Lower bounds from spin-reflection positivity for 2-vinylnaphthalene in the Pariser–Parr–Pople model

The molecule is C₁₂H₁₀, with the SMILES C=Cc1ccc2ccccc2c1. Its 12 carbons, numbered in that order, have one π orbital each, and the 13 bonds are 1–2–…–12, 3–12 and 6–11. The Hamiltonian is H = −Σ tᵢⱼhᵢⱼ + U Σ nᵢ↑nᵢ↓ + Σ Vᵢⱼ(nᵢ − 1)(nⱼ − 1), where hᵢⱼ = Σσ (c†ᵢσ cⱼσ + h.c.) hops along a bond. The hopping tᵢⱼ is 2.6 eV on 1–2, 2.2 eV on 2–3, and 2.4 eV on the other bonds, with U = 8 eV. The geometry is idealized as flat, with bonds of 1.4 Å, regular rings, radial bonds from the rings and 120° angles in the chains; 1–2–3–12 is trans. The last sum has each pair of atoms once. At r Å apart, Vᵢⱼ is the screened form U/(2√(1 + 0.6117r²)) rounded to 0.01 eV, which at the shortest distances gives 2.70 eV at 1.40 Å, 1.87 eV at 2.42 Å and 1.66 eV at 2.80 Å.

E(M) is the lowest energy of this finite lattice model with 12 π electrons and Sᶻ = M, that is, with total spin at least M. We certify these energies and the spin gap.

Bounds are rounded outwards (lower ones down, upper ones up), unless marked ≈. Differences and percentages come from the printed numbers, and errors marked < are rounded up.

Atoms 1, 3, 5, 7, 9 and 11 form one sublattice, against six in the other, and we start from half the difference, M = 0. Exchange particles and holes for the down spins, with a sign on one sublattice. A state becomes a 924×924 matrix W, indexed by the occupations a of six up electrons and b of six down holes. H acts as L(W) = TW + WT + D∘W, where T is the spinless hopping, ∘ multiplies entries, and D(a, b) = ½Σᵢⱼ Vᵢⱼ(aᵢ − bᵢ)(aⱼ − bⱼ) with Vᵢᵢ = 8 eV. Moving one electron from atom 1 to 2 costs D = 8 − 2.7 = 5.3 eV. The matrix V has no eigenvalue below 4.57 eV, so the cross term −a·Vb is minus a Gram matrix.

Replacing a Hermitian W by |W| can't raise that term and changes no other, so some lowest state has W₀ ⪰ 0 (Lieb). If W ≻ 0 and L(W) ⪰ eW, then E(0) tr(W₀W) = tr(W₀L(W)) ≥ e tr(W₀W). This matrix form of Barta's bound needs only 924×924 factorizations for 853,776 amplitudes. The Hückel levels are ±5.607, ±4.324, ±3.253, ±2.907, ±1.982 and ±1.367 eV. W = 1 has L(W) = 2T, so the lowest six give e ≈ 2×(−19.440) = −38.880 eV. The best determinant found gives −22.59780 eV and a converged Lanczos vector −25.11561 eV. Errors below are measured from the latter, as shares of the correlation energy between the two, 2.51781 eV.

The matrix exp(−βT) is a projected spin-density-wave state, and multiplying its entries by exp(−gD), a Jastrow factor, keeps it positive (β and g are in 1/eV). With tr W² = 1 and δ = 10⁻⁷ added to the diagonal, the largest e and the Rayleigh quotient bracket E(0) (a dash is below −100):

β | g = 0 | g = 0.02 | g = 0.05 | g = 0.07 | g = 0.1
0.2 | [−27.8, −19.9] | [−28.3, −19.2] | [−29.2, −17.8] | [−29.8, −16.7] | [−30.7, −15.1]
0.4 | [–, −23.3] | [−65, −23.6] | [−26.3, −23.5] | [−26.6, −23.0] | [−27.5, −21.9]
0.5 | [–, −23.4] | [−94, −24.0] | [−30.9, −24.39] | [−26.03, −24.21] | [−26.9, −23.4]
1 | [–, −22.7] | [–, −23.7] | [−60, −24.69] | [−47, −24.95] | [−42, −24.79]
2 | [–, −22.5] | [–, −23.5] | [–, −24.55] | [−95, −24.84] | [−77, −24.76]
5 | [–, −22.5] | [–, −23.5] | [–, −24.54] | [–, −24.84] | [–, −24.75]

The best lower bound here, at β = 0.5 and g = 0.07, errs by 36%, and the best upper bound, at β = 1 and g = 0.07, by 6.6%. The latter state's own lower bound is worse than that of W = 1. Lanczos vectors grown from W = 1 needn't be positive, so δ is tuned for their lower bounds.

steps | least eigenvalue of W | δ | E(0) ≥ | error | E(0) ≤ | error
4 | −0.04 | 0.1 | −31.56 | 256% | −19.204 | 235%
8 | −0.01 | 0.1 | −27.78 | 106% | −24.493 | 25%
12 | −0.002 | 0.03 | −29.62 | 179% | −25.098 | 0.70%
16 | −2×10⁻⁴ | 0.001 | −26.92 | 72% | −25.11516 | 0.018%
24 | −8×10⁻⁶ | 3×10⁻⁵ | −25.29 | 6.9% | −25.11561 | <0.0004%

After 75 Lanczos steps, W's eigenvalues begin 0.886, 0.234, 0.199, 0.162 and 0.128, and eight of the 924 are below 10⁻⁷. With δ = 10⁻⁹ it proves −25.11562 ≤ E(0) ≤ −25.11561 eV, in 6.8 s. Other sectors go the same way.

M | size of W | free electrons | E(M) ≥ | E(M) ≤ | E(M) − E(M − 1)
0 | 924 | −38.880 | −25.1157 | −25.1156 | –
1 | 792 | −36.146 | −23.1211 | −23.1210 | [1.9945, 1.9947]
2 | 495 | −32.182 | −20.3394 | −20.3393 | [2.7816, 2.7818]
3 | 220 | −26.368 | −16.5959 | −16.5958 | [3.7434, 3.7436]
4 | 66 | −19.862 | −12.2709 | −12.2708 | [4.3249, 4.3251]
5 | 12 | −11.214 | −6.8536 | −6.8535 | [5.4172, 5.4174]
6 | 1 | 0.000 | 0.0000 | 0.0000 | [6.8535, 6.8536]

So the ground state is a singlet, and the lowest state of higher spin is 1.9945 to 1.9947 eV above it, against 2.734 eV for free electrons.